Bound states of a network with eight attractive vertices and two leads

The wires are AB, CF, FH, FI, IJ of length 1; BC, CD, CE, DG, GH, HI, HJ of length 2. Half-infinite leads start at B and C. A continuous ψ has the energy ∫ψ′² + Σαψ(vertex)², with α = −2 at B, C, D, E, G, H, I and J; α = 0 at A and F. Count the levels λ = −κ² below the continuum, and bound them.

Bounds on λ and κ are rounded outwards (lower ones down, upper ones up), and for the supersolution κ coth κℓ is rounded down and κ/sinh κℓ up. Percentages and factors come from the printed bounds, and are rounded up.

For given vertex values, named after the vertices, the least energy is approached with ψ linear on the wires and nearly constant on the leads:

A² − B²/2 + C²/2 − D² − 3E²/2 + 3F² − G² + H²/2 + I²/2 − J²/2 − 2AB − BC − CD − CE − 2CF − DG − 2FH − 2FI − GH − HI − HJ − 2IJ
= (A − B)² − (3/2)(B + C/3)² − (3/2)(E + C/3)² + (5/6)(C − 3D/5 − 6F/5)² − (13/10)(D + 6F/13 + 5G/13)² − (21/26)(G − 2F/7 + 13H/21)² + (15/7)(F − 8H/15 − 7I/15)² + (1/5)(H − 31I/6 − 5J/2)² − (191/36)(I + 129J/191)² + (128/191)J².

With five negative squares, there are exactly five negative levels.

Cutting every wire at its midpoint lowers all levels, and forcing ψ = 0 at a vertex's neighbours raises the lowest. Either way, each attractive vertex is left at the centre of a star, whose κ solves one equation.

vertex | cut star | pinned star
B | κ[1 + tanh(κ/2) + tanh(κ)] = 2, κ ≤ 0.926 | κ[1 + coth(κ) + coth(2κ)] = 2, κ ≥ 0.368
C | κ[1 + tanh(κ/2) + 3 tanh(κ)] = 2, κ ≤ 0.657 | unbound: Σ1/ℓ = 5/2 ≥ 2
D, G | κ[2 tanh(κ)] = 2, κ ≤ 1.2 | κ[2 coth(2κ)] = 2, κ ≥ 0.957
E | κ[tanh(κ)] = 2, κ ≤ 2.066 | κ[coth(2κ)] = 2, κ ≥ 1.99
H | κ[tanh(κ/2) + 3 tanh(κ)] = 2, κ ≤ 0.826 | unbound: Σ1/ℓ = 5/2 ≥ 2
I | κ[2 tanh(κ/2) + tanh(κ)] = 2, κ ≤ 1.107 | unbound: Σ1/ℓ = 5/2 ≥ 2
J | κ[tanh(κ/2) + tanh(κ)] = 2, κ ≤ 1.362 | κ[coth(κ) + coth(2κ)] = 2, κ ≥ 0.742

So −4.27 ≤ λ₁ ≤ −3.96.

For given vertex values, the least energy plus κ²∫ψ² is a quadratic form. Its matrix Q has the diagonal α + κ×(leads) + Σκ coth κℓ and the off-diagonals −κ/sinh κℓ. At κ = 2.01, (κ coth κℓ, κ/sinh κℓ) is (2.083, 0.549) for ℓ = 1; (2.011, 0.073) for ℓ = 2. Rounded down and applied to (1, 1, 1, 1, 20, 1, 1, 1, 1, 1), Q gives

A: 2.083×1 − 0.549×1 = 1.534
B: 4.104×1 − 0.549×1 − 0.073×1 = 3.482
C: 8.126×1 − 0.073×(1 + 1 + 20) − 0.549×1 = 5.971
D: 2.022×1 − 0.073×(1 + 1) = 1.876
E: 0.011×20 − 0.073×1 = 0.147
F: 6.249×1 − 0.549×(1 + 1 + 1) = 4.602
G: 2.022×1 − 0.073×(1 + 1) = 1.876
H: 6.116×1 − 0.549×1 − 0.073×(1 + 1 + 1) = 5.348
I: 4.177×1 − 0.549×(1 + 1) − 0.073×1 = 3.006
J: 2.094×1 − 0.073×1 − 0.549×1 = 1.472

Such a positive vector with no negative row (a supersolution) makes Q positive semidefinite, so λ₁ ≥ −4.0401. In general Q has one negative pivot for each level below −κ². Take the pivots from A to J.

At κ = 2 they are 2.07, 3.93, 8.08, 2.00, 0.00068, 6.15, 2.00, 6.03, 4.10, 2.00, and at 1.999 the negative one is E's −0.00032, so −4.0000 ≤ λ₁ ≤ −3.9960.
At κ = 1.116 they are 1.38, 1.16, 3.88, 0.269, −0.874, 3.97, 0.065, 1.67, 1.62, 0.0092, and at 1.115 the negative ones are E's −0.87 and J's −0.00074, so −1.2455 ≤ λ₂ ≤ −1.2432.
At κ = 1.083 they are 1.36, 1.06, 3.72, 0.207, −0.907, 3.89, −0.083, 3.37, 1.62, 0.0038, and at 1.082 the negative ones are E's −0.91, G's −0.089 and J's −0.00017, so −1.1729 ≤ λ₃ ≤ −1.1707.
At κ = 0.788 they are 1.20, 0.164, 1.86, −0.346, −1.19, 3.25, 0.048, −0.319, 1.29, 0.179, and at 0.787 the negative ones are D's −0.35, E's −1.2, H's −0.46 and J's −0.088, so −0.6210 ≤ λ₄ ≤ −0.6193.
At κ = 0.742 they are 1.18, 0.032, −1.53, −0.273, −1.07, 4.31, 0.095, −0.390, 2.71, 0.313, and at 0.741 the negative ones are C's −1.9, D's −0.29, E's −1.1, H's −0.89 and J's −0.052, so −0.5506 ≤ λ₅ ≤ −0.5490.

Against those upper bounds, κ² of the deepest cut stars overstates the binding energies by at most 6.9%, 50%, 24%, a factor of 2.4 and a factor of 2.3, and the supersolution, with κ set just above the numerical ground state's, overstates the first by at most 1.2%.

With R the inverse of the zero-energy form's matrix, changing one α by −1/Rᵥᵥ makes that form singular, and a level passes through zero.

vertex | α | Rᵥᵥ | the count becomes
A | 0 | 205/384 | 6 for α < −384/205 ≈ −1.87
B | −2 | −179/384 | 4 for α ≥ 26/179 ≈ 0.145
C | −2 | 231/128 | 6 for α < −590/231 ≈ −2.55
D | −2 | −97/128 | 4 for α ≥ −66/97 ≈ −0.680
E | −2 | −179/384 | 4 for α ≥ 26/179 ≈ 0.145
F | 0 | 127/128 | 6 for α < −128/127 ≈ −1.01
G | −2 | −113/128 | 4 for α ≥ −98/113 ≈ −0.867
H | −2 | 183/128 | 6 for α < −494/183 ≈ −2.70
I | −2 | 63/128 | 6 for α < −254/63 ≈ −4.03
J | −2 | 191/128 | 6 for α < −510/191 ≈ −2.67